Sums of squares for the gap of a 6-state chain with a matrix-product ground state

On an infinite chain with the states |0⟩, |1⟩, |2⟩, |3⟩, |4⟩, |5⟩, Ω has amplitudes ⋯A(s₁)A(s₂)⋯, where
A(0) = [[0,0,0], [0,0,0], [0,1,0]]
A(1) = [[0,0,0], [0,0,0], [1,0,0]]
A(2) = [[0,0,0], [1,0,0], [0,2,0]]
A(3) = [[0,1,0], [0,0,−1], [0,0,0]]
A(4) = [[1,0,0], [0,1,0], [0,0,1]]
A(5) = [[0,0,1], [0,0,0], [0,0,0]]
In H = Σhᵢ, each h projects 2 adjacent sites on the kernel of their density matrix in Ω. Bound the bulk gap Δ.

All bounds are rounded outwards (lower ones down, upper ones up). The percentage width comes from the printed bounds, as does the percentage after “at least”, which is rounded down.

The entries of A(s₁)A(s₂) give the 2-site states that occur in Ω:
(1,1): |32⟩ + |44⟩ + |51⟩
(1,2): |34⟩ + |43⟩ + |50⟩ + 2|52⟩
(1,3): −|33⟩ + |45⟩ + |54⟩
(2,1): |24⟩ − |31⟩ + |42⟩
(2,2): |23⟩ − |30⟩ − 2|32⟩ + |44⟩
(2,3): |25⟩ − |34⟩ − |43⟩
(3,1): |02⟩ + |14⟩ + 2|22⟩ + |41⟩
(3,2): |04⟩ + |13⟩ + 2|24⟩ + |40⟩ + 2|42⟩
(3,3): −|03⟩ + |15⟩ − 2|23⟩ + |44⟩
They span 9 of 36 dimensions. Products of length 2 span all 3×3 matrices and 3 sites have exactly 9 zero-energy states. So on any longer stretch those differ only by their end indices, and Ω is the infinite chain's only one. The range of h, split into the parts P that it does not mix, is the orthogonal complement, spanned by these orthogonal vectors (squared norms in brackets):
P₁: φ₁ = |00⟩ (1); φ₂ = |01⟩ (1); φ₃ = |05⟩ (1); φ₄ = |10⟩ (1); φ₅ = |11⟩ (1); φ₆ = |12⟩ (1); φ₇ = |20⟩ (1); φ₈ = |21⟩ (1); φ₉ = |35⟩ (1); φ₁₀ = |53⟩ (1); φ₁₁ = |55⟩ (1)
P₂: φ₁₂ = |02⟩ − |14⟩ (2); φ₁₃ = |02⟩ + |14⟩ − |22⟩ (3); φ₁₄ = |02⟩ + |14⟩ + 2|22⟩ − 6|41⟩ (42)
P₃: φ₁₅ = |03⟩ + |15⟩ (2); φ₁₆ = |03⟩ − |15⟩ − |23⟩ − |30⟩ (4); φ₁₇ = |03⟩ − |15⟩ + 2|30⟩ + 2|44⟩ − 2|51⟩ (14); φ₁₈ = 5|03⟩ − 5|15⟩ − 7|23⟩ + 17|30⟩ − 14|32⟩ − 4|44⟩ + 18|51⟩ (924)
P₄: φ₁₉ = |04⟩ − |13⟩ (2); φ₂₀ = |24⟩ − |42⟩ (2); φ₂₁ = |04⟩ + |13⟩ − 2|40⟩ (6); φ₂₂ = 4|04⟩ + 4|13⟩ − 3|24⟩ − 6|31⟩ + 4|40⟩ − 3|42⟩ (102)
P₅: φ₂₃ = |34⟩ − |43⟩ (2); φ₂₄ = 2|50⟩ − |52⟩ (5); φ₂₅ = 10|25⟩ + 5|34⟩ + 5|43⟩ − 2|50⟩ − 4|52⟩ (170)
P₆: φ₂₆ = |33⟩ + |45⟩ (2); φ₂₇ = |33⟩ − |45⟩ + 2|54⟩ (6)

The transfer map E(X) = ΣA(s)XA(s)ᵀ is [[1,1,1], [1,1,1], [1,5,1]] on X₁₁,X₂₂,X₃₃, [[1,−1], [2,1]] on X₁₂,X₂₃ (likewise transposed) and 1 on X₁₃ (likewise transposed). From (x + 1)x(x − 1)²(x − 4)(x² − 2x + 3)² = 0 its top eigenvalue is λ = 4, with left eigenvector L = diag(1, 2, 1) and right R = diag(1, 1, 2). The next in modulus is 1.73e^(±0.30πi), so the correlation length is 1.19.

Upper bound. Superpose, with phases zˣ = e^(ikx), the states in which site x has B in place of A, where B(0) = e₂₂, B(1) = e₂₁ + 2e₃₂, B(2) = 4e₂₂, B(3) = 0, B(4) = 2e₁₂ + e₂₃, B(5) = 0 in matrix units eᵢⱼ. A term of H feels only the copies with B under it, and each φ with N ≠ 0 contributes:
φ | N = ⟨φ|BA + zAB⟩ | tr(N†LNR)/‖φ‖²
φ₁ | ze₃₂ | 1
φ₂ | ze₃₁ | 1
φ₆ | 2e₃₁ | 4
φ₇ | 2ze₃₂ | 4
φ₈ | 2ze₃₁ | 4
φ₁₂ | (−2+2z)e₃₂ | 4 − 4 cos k
φ₁₃ | −2e₂₁ + (2−2z)e₃₂ | 16/3 − (8/3) cos k
φ₁₄ | (4−6z)e₂₁ + (2+10z)e₃₂ | 104/21 − (4/3) cos k
φ₁₆ | −ze₁₂ + 2e₂₃ | 17/4
φ₁₇ | (4+2z)e₁₂ + 2ze₂₃ | 18/7 + (8/7) cos k
φ₁₈ | (−8−11z)e₁₂ + (14−4z)e₂₃ | 1033/924 − (68/231) cos k
φ₁₉ | (2+z)e₃₃ | 5 + 4 cos k
φ₂₀ | −2e₁₁ + (2−2z)e₂₂ + 2ze₃₃ | 14 − 8 cos k
φ₂₁ | −2ze₂₂ + (−2+z)e₃₃ | 3 − (4/3) cos k
φ₂₂ | (−6−6z)e₁₁ + (−6−2z)e₂₂ + (−8−2z)e₃₃ | 48/17 + (92/51) cos k
φ₂₃ | (2+z)e₁₃ | 5 + 4 cos k
φ₂₅ | (−10+5z)e₁₃ | 25/17 − (20/17) cos k
The sum 265148/3927 − (4408/561) cos k, over λ²tr(LR) = 80, is the energy per site: 2081/2618 at k = π/3. Copies 0,1,2,3 sites apart overlap by 12/5, 3/5, −11/40, −1/4, and the Fourier sum of all overlaps is the squared norm per site, 168/43. So Δ ≤ 0.204. The single mode Σₓe^(ikx)(Oₓ − ⟨O⟩)Ω with O = |2⟩⟨4| and k = 0 gives 0.547. Optimizing B on 1, 2 sites (45, 270 parameters, 0.3 s) gives Δ ≤ 0.195, 0.176 at k = 7π/24.

Lower bounds. Let εₘ be the least nonzero level of m consecutive terms with open ends. Terms more than 1 apart commute, so their products are ≥ 0, and ‖h‖ ≤ 1. Squaring the block and adding its translates, as Knabe did, then gives Δ ≥ (mεₘ − 1)/(m − 1), which no length below makes positive. More flexibly, a semidefinite program makes Σᵢⱼhᵢhⱼ/(m − |i − j|) − γΣhᵢ/m + Y⊗1 − 1⊗Y ≥ 0 on the block, where Y acts on the excited states of m − 1 terms, within each class of strings that they connect. Over all translates Y cancels and only distant products are missing, so H² ≥ γH and Δ ≥ γ.
m | largest matrix | εₘ ≥ | unknowns in Y | γ | seconds
2 | 35 | 0.1890 | 46 | fails (≈ −0.35) | 0.1
3 | 182 | 0.1882 | 2325 | 0.107 | 8

What mattered at m = 3. Each version of that inequality is limited by a worst block state (uncertified), whose products at distance 0, 1, … add up to about the best γ, in units of its energy. With Y = 0 it has 30, 51, 19% of its energy on successive terms, whereas Y forces equal shares.
version | % of its energy in the leading parts of h | products by distance | γ
Y = 0 | P₁: 29, P₄: 26, P₂: 22, P₃: 14, the rest: 9 | 1.000, −1.193, 0.022 | none
no products beyond distance 1 | P₁: 28, P₃: 24, P₄: 18, P₅: 17, the rest: 13 | 1.000, −1.133 | none
full | P₁: 23, P₄: 22, P₃: 19, P₅: 17, the rest: 19 | 1.000, −0.968, 0.075 | 0.107
The best trial state puts 25, 19, 14, 31, 10, 1% of its energy in P₁, P₂, P₃, P₄, P₅, P₆.

So 0.107 ≤ Δ ≤ 0.176, a width of 39% of the upper bound. The level ε₃ exceeds Δ by at least 6.9%. A ring of 5 sites has gap 0.211 (uncertified), but these bounds are for the infinite chain.